A donor at the edge of a square quantum well

An electron between hard walls at z = 0 and 1 has H = ½p² − 1/r, with r measured from z = 0 on the axis, in effective atomic units. In the continuum, enclose E, the second level with L_z = 0, measured from ½π².

Bounds are rounded outwards (lower ones down, upper ones up), with the costs Δ rounded down, and θ and the lowest K up. Percentages come from the printed bounds, and the one after “at most” is rounded up.

With ρ the distance in the plane, 1/r ≤ 1/ρ gives the two-dimensional level n = 3/2, E ≥ −2/9.

Subband n is sin(nπz). The next six subbands, 2, 3, 4, 5, 6 and 7, cost 3, 8, 15, 24, 35 and 48 times ½π² more than the lowest, or at least Δ = 14.8, 39.4, 74, 118, 172 and 236. Hydrogen's ground state gives ⟨1/r⟩ ≤ √(2⟨K⟩) for the whole kinetic energy K. The ratio of that bound to K's excess over the threshold falls as K grows. So in the higher subbands it is greatest at their lowest K, about 19.8, where it's √39.6/14.8 ≤ θ = 0.43. So 0.57Δ is left after the attraction. Let V(ρ) be the elements of 1/r from the lowest subband, with V₁ the diagonal one. Keeping that subband alone, the planar well of depth V₁ bounds E from above. Completing a square with each higher subband's remaining cost gives the deeper well W = V₁ + ΣV²/(0.57Δ), which bounds it from below. The table shows three of the V. Its W sums five, unrounded, and charges the rest of the variance to the sixth Δ.
ρ | 1/ρ | V₁ | V to 2 | V to 3 | V to 4 | variance of 1/r | W | 0.93/ρ + 0.02
0.04 | 25.0 | 2.40 | 1.1 | 0.60 | 0.43 | 2.0 | 2.56 | 23.3
0.08 | 12.5 | 2.32 | 0.99 | 0.49 | 0.32 | 1.4 | 2.45 | 11.6
0.1 | 10.0 | 2.28 | 0.94 | 0.43 | 0.27 | 1.2 | 2.39 | 9.32
0.3 | 3.33 | 1.81 | 0.47 | 0.10 | 0.043 | 0.24 | 1.84 | 3.12
0.5 | 2.00 | 1.43 | 0.24 | 0.016 | 0.0099 | 0.059 | 1.44 | 1.88
1 | 1.00 | 0.889 | 0.061 | −0.0059 | 0.0026 | 0.0037 | 0.890 | 0.950
2 | 0.500 | 0.484 | 0.010 | −0.0018 | 6.6e-4 | 1.0e-4 | 0.484 | 0.485
4 | 0.250 | 0.248 | 0.0014 | −2.8e-4 | 1.0e-4 | 2.0e-6 | 0.248 | 0.253
7 | 0.143 | 0.142 | 2.6e-4 | −5.4e-5 | 2.0e-5 | 7.1e-8 | 0.142 | 0.153
10 | 0.100 | 0.0999 | 9.0e-5 | −1.9e-5 | 7.1e-6 | 8.5e-9 | 0.0999 | 0.113
The last column is proved to exceed W, so E ≥ −0.02 − 0.93²/(2·1.5²) ≥ −0.213. The mean squared separation along z is 1·(1/3 − 0.5/π²) ≈ 0.2827, so far out V₁ ≈ 1/ρ − 0.141/ρ³.

Fine staircases put V₁'s level between −0.147813 and −0.147545, so E ≤ −0.147545. All the V² add up to the variance of 1/r in the lowest subband, so W's sum can stop after a few terms, with the remainder charged to the next Δ:
terms | next Δ | lower | gap/binding | seconds
0 | 14.8 | −0.148599 | 0.71% | 0.7
1 | 39.4 | −0.148522 | 0.66% | 0.7
2 | 74 | −0.148513 | 0.66% | 0.7
3 | 118 | −0.148511 | 0.65% | 0.7
5 | 236 | −0.148511 | 0.65% | 0.7
So one subband misses at most 0.66% of the binding energy, which is taken at the upper bound. The staircases' own error is 28% of the last gap.

The one-subband state has ⟨ρ⟩ ≈ 5.16 and ⟨V₁⟩ ≈ 0.262, and ⟨V²⟩/Δ is 0.0055/14.8 ≈ 3.7e-4 for 2, 6.2e-4/39.4 ≈ 1.6e-5 for 3, 2.2e-4/74 ≈ 3.0e-6 for 4, 7.8e-5/118 ≈ 6.6e-7 for 5 and 4.0e-5/172 ≈ 2.3e-7 for 6 (uncertified).

Scaling the whole geometry, with each E measured from its own subband:
width | θ | lower | upper | gap/binding
0.3 | 0.13 | −0.182446 | −0.182215 | 0.13%
0.6 | 0.26 | −0.164097 | −0.163630 | 0.29%
0.8 | 0.35 | −0.155480 | −0.154793 | 0.44%
1 | 0.43 | −0.148511 | −0.147545 | 0.65%
1.2 | 0.52 | −0.14277 | −0.14139 | 0.98%